Forces and potentials from energy bounds for ¹A₁, ³A₁ and ³B₂ in BeH₃⁵⁺ (60° rhombus, R = 1.25 bohr)

Two electrons move in the continuum around fixed nuclei: Be, H(1), H(2) and H(3) go round a rhombus of side R, whose angle at Be is 60°, where R = 1.25. In atomic units Ĥ = h₁ + h₂ + 1/r₁₂, with h = −∇²/2 − 4/r_Be − 1/r_H(1) − 1/r_H(2) − 1/r_H(3). Energies omit the nuclear repulsion, 3·1/1.25 + 2·4/1.25 + 4/2.165 ≈ 10.648. The point group is C2v, with Be at (0, 0, 0.62), H(1) at (0, 0.63, −0.46), H(2) at (0, 0, −1.55) and H(3) at (0, −0.63, −0.46). In each of the sectors ¹A₁ (totally symmetric), ³A₁ and ³B₂ (transforming like y), the levels are E₀ ≤ E₁ ≤ …, with each multiplet counted once. What does an enclosure of E₀ prove about the exact state?

Bounds are rounded outwards (lower ones and ρ down, upper ones up), and the factor 2λ + 2c − s is rounded up. Relative widths come from the printed numbers.

Certified lower bounds on the levels of h include −10.084 (1a₁), −5.068 (2a₁), −4.139 (1b₂), −3.395 (3a₁), −3.214 (4a₁), −2.780 (2b₂) and −2.082 (3b₂). Their sums bound the levels of Ĥ, as the repulsion is positive. Bazley's projection, 1/r₁₂ ≥ (Q r₁₂ Q)⁻¹ with Q spanned by the pairs of 40 orbitals, restores part of it:

sector | some low configurations without repulsion | Bazley's E₀ ≥ | Bazley's E₁ ≥
¹A₁ | (1a₁)² −20.168, 1a₁ 2a₁ −15.152, 1a₁ 3a₁ −13.479 | −18.044 | −14.234
³A₁ | 1a₁ 2a₁ −15.152, 1a₁ 3a₁ −13.479, 1a₁ 4a₁ −13.298 | −14.338 | −12.690
³B₂ | 1a₁ 1b₂ −14.223, 1a₁ 2b₂ −12.864, 1a₁ 3b₂ −12.166 | −13.362 | −12.183

A normalized ψ of K correlated Gaussians has λ = ⟨Ĥ⟩ and r = (Ĥ − λ)ψ. Even with half its kinetic energy, h is certified to stay above −19.8. So with T the electrons' kinetic energy and any s > 0, Ĥ + c ≥ (T + s)/2 for c = 39.6 + s/2. Given ρ ≤ E₁ and μ ≥ ⟨r|(Ĥ + c)⁻¹|r⟩, the weighted Temple inequality bounds λ − E₀ by ε = μ(ρ + c)/(ρ − λ). Where Bazley's bound on E₀ is closer, ε is the distance to that. The part χ of ψ orthogonal to the exact state lies above ρ and has ⟨χ|Ĥ − E₀|χ⟩ ≤ ε, so ‖χ‖² ≤ b = ε/(ρ − λ) and ⟨χ|T|χ⟩ ≤ τ = 2ε + (2λ + 2c − s)b. By hydrogen's inequality ⟨χ|1/r|χ⟩ ≤ ‖χ‖‖∇χ‖, its 1/r₁₂ is at most √(bτ), and its Σ1/r over both electrons twice that. For an operator A ≥ 0, √⟨A⟩ obeys the triangle inequality, so the exact mean lies between the two values (√⟨ψ|A|ψ⟩ ± √⟨χ|A|χ⟩)², once the larger is divided by 1 − b. Each step is rounded outwards, with μ covering the rounding of λ, and each ± has one more unit in its last digit for the rounding of the root before it.

¹A₁ has ρ = −14.234, s = 10 and c = 44.6. Some smaller bases give:

K | λ | μ | ε | b | τ | √(T in ψ) ± √τ | exact T
16 | −17.8287 | 0.00564 | 0.0477 | 0.0133 | 0.675 | 3.676 ± 0.823 | [8, 21]
32 | −17.83109 | 0.000556 | 0.00470 | 0.00131 | 0.0665 | 3.676 ± 0.259 | [11.6, 15.6]
64 | −17.831313 | 4.67×10⁻⁵ | 0.000395 | 0.000110 | 0.00558 | 3.6759 ± 0.0748 | [12.9, 14.1]

At K = 128 (16 s), λ = −17.8313296 and μ = 3.75×10⁻⁶. Rounding up, ε = 0.0000317, b = 0.0000317/3.5973296 = 8.82×10⁻⁶, τ = 2·0.0000317 + 43.54·8.82×10⁻⁶ = 0.000448 and √(bτ) = 6.29×10⁻⁵.

A | mean in ψ | its root ± √(bound in χ) | exact mean | relative width
T | 13.51192 | 3.6759 ± 0.0213 | [13.35, 13.67] | 2.4%
1/r₁₂ | 2.168260 | 1.47250 ± 0.00795 | [2.144, 2.192] | 2.2%
Σ1/r_Be | 7.31772 | 2.7051 ± 0.0114 | [7.25, 7.38] | 1.8%
Σ1/r_H(1) | 1.64889 | 1.2841 ± 0.0114 | [1.619, 1.679] | 3.6%
Σ1/r_H(2) | 0.94286 | 0.9710 ± 0.0114 | [0.920, 0.966] | 4.9%

³A₁ has ρ = −12.69, s = 10 and c = 44.6. Some smaller bases give:

K | λ | μ | ε | b | τ | √(T in ψ) ± √τ | exact T
32 | −14.3206 | 0.00351 | 0.0174 | 0.0107 | 0.576 | 3.166 ± 0.760 | [5.7, 15.6]
64 | −14.32208 | 0.000357 | 0.00698 | 0.00428 | 0.231 | 3.166 ± 0.482 | [7.2, 13.4]
128 | −14.322218 | 4.22×10⁻⁵ | 0.000826 | 0.000507 | 0.0273 | 3.166 ± 0.167 | [8.9, 11.2]

At K = 256 (58 s), λ = −14.322233 and μ = 6.70×10⁻⁶. Rounding up, ε = 0.000131, b = 0.000131/1.632233 = 8.03×10⁻⁵, τ = 2·0.000131 + 50.56·8.03×10⁻⁵ = 0.00433 and √(bτ) = 0.000590.

A | mean in ψ | its root ± √(bound in χ) | exact mean | relative width
T | 10.02433 | 3.1661 ± 0.0660 | [9.61, 10.45] | 8.4%
1/r₁₂ | 0.78543 | 0.8862 ± 0.0244 | [0.742, 0.830] | 11%
Σ1/r_Be | 4.89181 | 2.2117 ± 0.0345 | [4.74, 5.05] | 6.3%
Σ1/r_H(1) | 2.08535 | 1.4441 ± 0.0345 | [1.98, 2.19] | 10%
Σ1/r_H(2) | 1.39404 | 1.1807 ± 0.0345 | [1.31, 1.48] | 12%

³B₂ has ρ = −12.183, s = 10 and c = 44.6. Some smaller bases give:

K | λ | μ | ε | b | τ | √(T in ψ) ± √τ | exact T
32 | −13.3418 | 0.00216 | 0.0202 | 0.0175 | 0.960 | 3.149 ± 0.981 | [4, 18]
64 | −13.34272 | 0.000281 | 0.00786 | 0.00678 | 0.372 | 3.149 ± 0.611 | [6.4, 14.3]
128 | −13.34282 | 4.85×10⁻⁵ | 0.00136 | 0.00118 | 0.0647 | 3.149 ± 0.256 | [8.3, 11.7]

At K = 256 (58 s), λ = −13.342843 and μ = 1.09×10⁻⁵. Rounding up, ε = 0.000305, b = 0.000305/1.159843 = 0.000263, τ = 2·0.000305 + 52.52·0.000263 = 0.0145 and √(bτ) = 0.00196.

A | mean in ψ | its root ± √(bound in χ) | exact mean | relative width
T | 9.9163 | 3.149 ± 0.122 | [9.1, 10.8] | 17%
1/r₁₂ | 0.82355 | 0.9075 ± 0.0444 | [0.74, 0.91] | 21%
Σ1/r_Be | 4.83943 | 2.1999 ± 0.0628 | [4.56, 5.13] | 12%
Σ1/r_H(1) | 1.84083 | 1.3568 ± 0.0628 | [1.67, 2.02] | 19%
Σ1/r_H(2) | 1.04335 | 1.0214 ± 0.0628 | [0.91, 1.18] | 26%

The total energy E is E₀ ∈ [λ − ε, λ] plus the centres' own [10.6475, 10.6476]. The virial theorem gives the force on a uniform stretch, −R dE/dR = E + ⟨T⟩:

state | E | E + ⟨T⟩ | dE/dR | the frame tends to
¹A₁ | [−7.1839, −7.1837] | [6.1661, 6.4863] | [−5.19, −4.93] | expand
³A₁ | [−3.6749, −3.6746] | [5.9351, 6.7754] | [−5.43, −4.74] | expand
³B₂ | [−2.6957, −2.6952] | [6.4043, 8.1048] | [−6.5, −5.1] | expand

The exact means are ordered (with chains of overlapping ones in braces) as follows.
T: {³B₂, ³A₁} < ¹A₁
1/r₁₂: {³B₂, ³A₁} < ¹A₁
Σ1/r_Be: {³B₂, ³A₁} < ¹A₁
Σ1/r_H(1): {¹A₁, ³B₂, ³A₁}, where ¹A₁ lies below ³A₁
Σ1/r_H(2): {³B₂, ¹A₁} < ³A₁